Temple's bound for LiH₄⁶⁺ as a piece of the body-centred cubic lattice

Nuclei 1–5, of charges 1, 3, 1, 1, 1, are fixed at (0,0,1), (1,1,0), (1,3,2), (2,2,1) and (3,3,2), in units of 1.5/√3. An electron in ℝ³, at distances r₁, …, r₅ from them, has H = −½Δ − 1/r₁ − 3/r₂ − 1/r₃ − 1/r₄ − 1/r₅ in atomic units. We enclose its ground energy E from a trial function's mean ⟨H⟩ and variance σ².

Bounds are rounded outwards (lower ones down, upper ones up), and gaps come from the printed numbers. Each basis's ⟨H⟩ and Eckart's numerator are rounded up, and ρ and Eckart's denominator down.

The point group is C₁, and no two sites are equivalent. The distances, which the sums use unrounded, are
site | to 1 | to 2 | to 3 | to 4 | to 5 | others' charge/distance, summed | ⟨H⟩ in its 1s orbital
1 | 0 | 1.5 | 2.87 | 2.45 | 3.77 | 3.02 | −3.26
2 | 1.5 | 0 | 2.45 | 1.5 | 3 | 2.07 | −6.57
3 | 2.87 | 2.45 | 0 | 1.5 | 1.73 | 2.82 | −3.15
4 | 2.45 | 1.5 | 1.5 | 0 | 1.5 | 3.74 | −3.82
5 | 3.77 | 3 | 1.73 | 1.5 | 0 | 2.51 | −2.87

If ρ is at most the next level, then ⟨(H−E)(H−ρ)⟩ ≥ 0, so E ≥ ⟨H⟩ − σ²/(ρ − ⟨H⟩) once ⟨H⟩ < ρ. Birman–Schwinger with N Sturmian shells on each of the 5 sites and a bounded tail certifies these floors under the first three levels:
N | lowest | second | third | time
2 | −9.40 | −4.90 | −4.72 | 20 ms
4 | −7.44 | −4.05 | −3.58 | 40 ms
6 | −6.92 | −3.96 | −3.41 | 0.2 s
8 | −6.76 | −3.94 | −3.38 | 1.3 s
9 | −6.711 | −3.927 | −3.366 | 2.8 s
So take ρ = −3.93.

As a first trial function u, add up
4e^(−r₂²) + 10e^(−8r₂²).
With T = −½Δ and V = T − H, normalized u has ⟨T⟩ = 3.45, ⟨V⟩ = 9.77, ‖Tu‖² = 42.4, 2⟨Tu,Vu⟩ = 128.6 and ⟨V²⟩ = 147.7. So ⟨H⟩ is in [−6.32, −6.31] and σ² = ‖Hu‖² − ⟨H⟩² ≈ 42.4 − 128.6 + 147.7 − 39.9, from unrounded integrals, is at most 21.6, which gives E ≥ −6.32 − 21.6/2.38 ≥ −15.4.

Now give each site Gaussians with exponents 0.2×2.5ʲ, j = 0–31 for s, 1–10 for p, 1–6 for d and 2–4 for f; the interval integrals take 7.7 s. Temple uses the Ritz vector, and Lehmann's bound is Temple's maximized over the basis, which grows in j or in angular momentum, whichever gives the smaller σ². The split is the percentage of σ² within 0.04 of a site, from 0.04 to 0.4, and beyond 0.4 (uncertified).
basis | size | ⟨H⟩ | σ² ≤ | split | Temple | Lehmann | its gap/(−E)
s, j≤3 | 20 | −6.145 | 19.9 | 38/54/8 | −15.13 | −9.74 | 55%
s, j≤6 | 35 | −6.567 | 15.2 | 87/13/<1 | −12.34 | −8.73 | 33%
s, j≤10 | 55 | −6.580 | 3.10 | 97/1/2 | −7.75 | −7.41 | 13%
s, j≤15 | 80 | −6.580 | 0.380 | 85/2/13 | −6.73 | −6.72 | 2.1%
s, j≤20 | 105 | −6.5807 | 0.0917 | 36/9/55 | −6.616 | −6.612 | 0.47%
sp, j≤20 | 255 | −6.5911 | 0.0367 | 88/1/11 | −6.605 | −6.605 | 0.21%
sp, j≤25 | 280 | −6.59117 | 0.00755 | 44/5/51 | −6.5941 | −6.5939 | 0.041%
spd, j≤25 | 430 | −6.59146 | 0.00425 | 78/4/18 | −6.5931 | −6.5930 | 0.023%
spd, j≤31 | 460 | −6.591468 | 0.00122 | 23/15/62 | −6.59193 | −6.59182 | 0.0053%
spdf, j≤31 | 565 | −6.591493 | 0.000516 | 45/13/42 | −6.59169 | −6.59166 | 0.0025%
In the last row Temple's bound is 0.000516/2.66 ≈ 0.00019 under ⟨H⟩, and beats the Sturmian floor −6.711.

Raising the top exponent from 1907 to 186265 divides σ² by 8.2 and lifts Temple's bound by 1.0, while the unrounded ⟨H⟩ moves by 6×10⁻⁵. A missing cusp costs variance in proportion to (charge × ψ)² at the site. The best ψ has |ψ| = 0.063 at {1}, |ψ| = 2.9 at {2}, |ψ| = 0.0067 at {3}, |ψ| = 0.083 at {4} and |ψ| = 0.0019 at {5}, which, counting every site, predicts shares of <1%, 100%, <1%, <1% and <1%; within 0.04 of the sites, the row s, j≤10 has <1%, 100%, <1%, <1% and <1%. In the row s, j≤3, Lehmann's vector cuts Temple's error, measured from −6.591493, 2.7-fold although only 32% of it is the wanted state; 57% is the last row's second Ritz state, at −3.91.

Leaving out some of the 565 functions moves the two unrounded bounds as follows:
left out | ⟨H⟩ rises by | Lehmann falls by
j>10 | 6.0×10⁻⁵ | 0.38
exponents up to 0.5 | 0.00081 | 0.0011
p | 0.0028 | 0.0034
d | 0.00022 | 0.00071
f | 2.5×10⁻⁵ | 0.00016
those on {1} | 0.00028 | 0.0012
those on {2} | 1.2 | 1.0
those on {3} | 3.3×10⁻⁶ | 1.0×10⁻⁵
those on {4} | 0.00044 | 0.00048
those on {5} | 5.9×10⁻⁷ | 4.3×10⁻⁶

With ρ = −4.9 from N = 2, Temple's last gap would be 0.00031 in place of 0.00019. Lehmann's method with two levels under ρ = −3.37 gives E ≥ −6.59163. Its floor for the second level, with the second Ritz value, puts that level in [−3.90956, −3.90912], which is [2.68193, 2.68251] above E. By Eckart's inequality, at most (⟨H⟩ − E)/(ρ − E) ≤ 0.00014/2.66 ≤ 5.3×10⁻⁵ of the last Ritz vector's squared norm lies outside the true state. Altogether −6.59163 ≤ E ≤ −6.591493.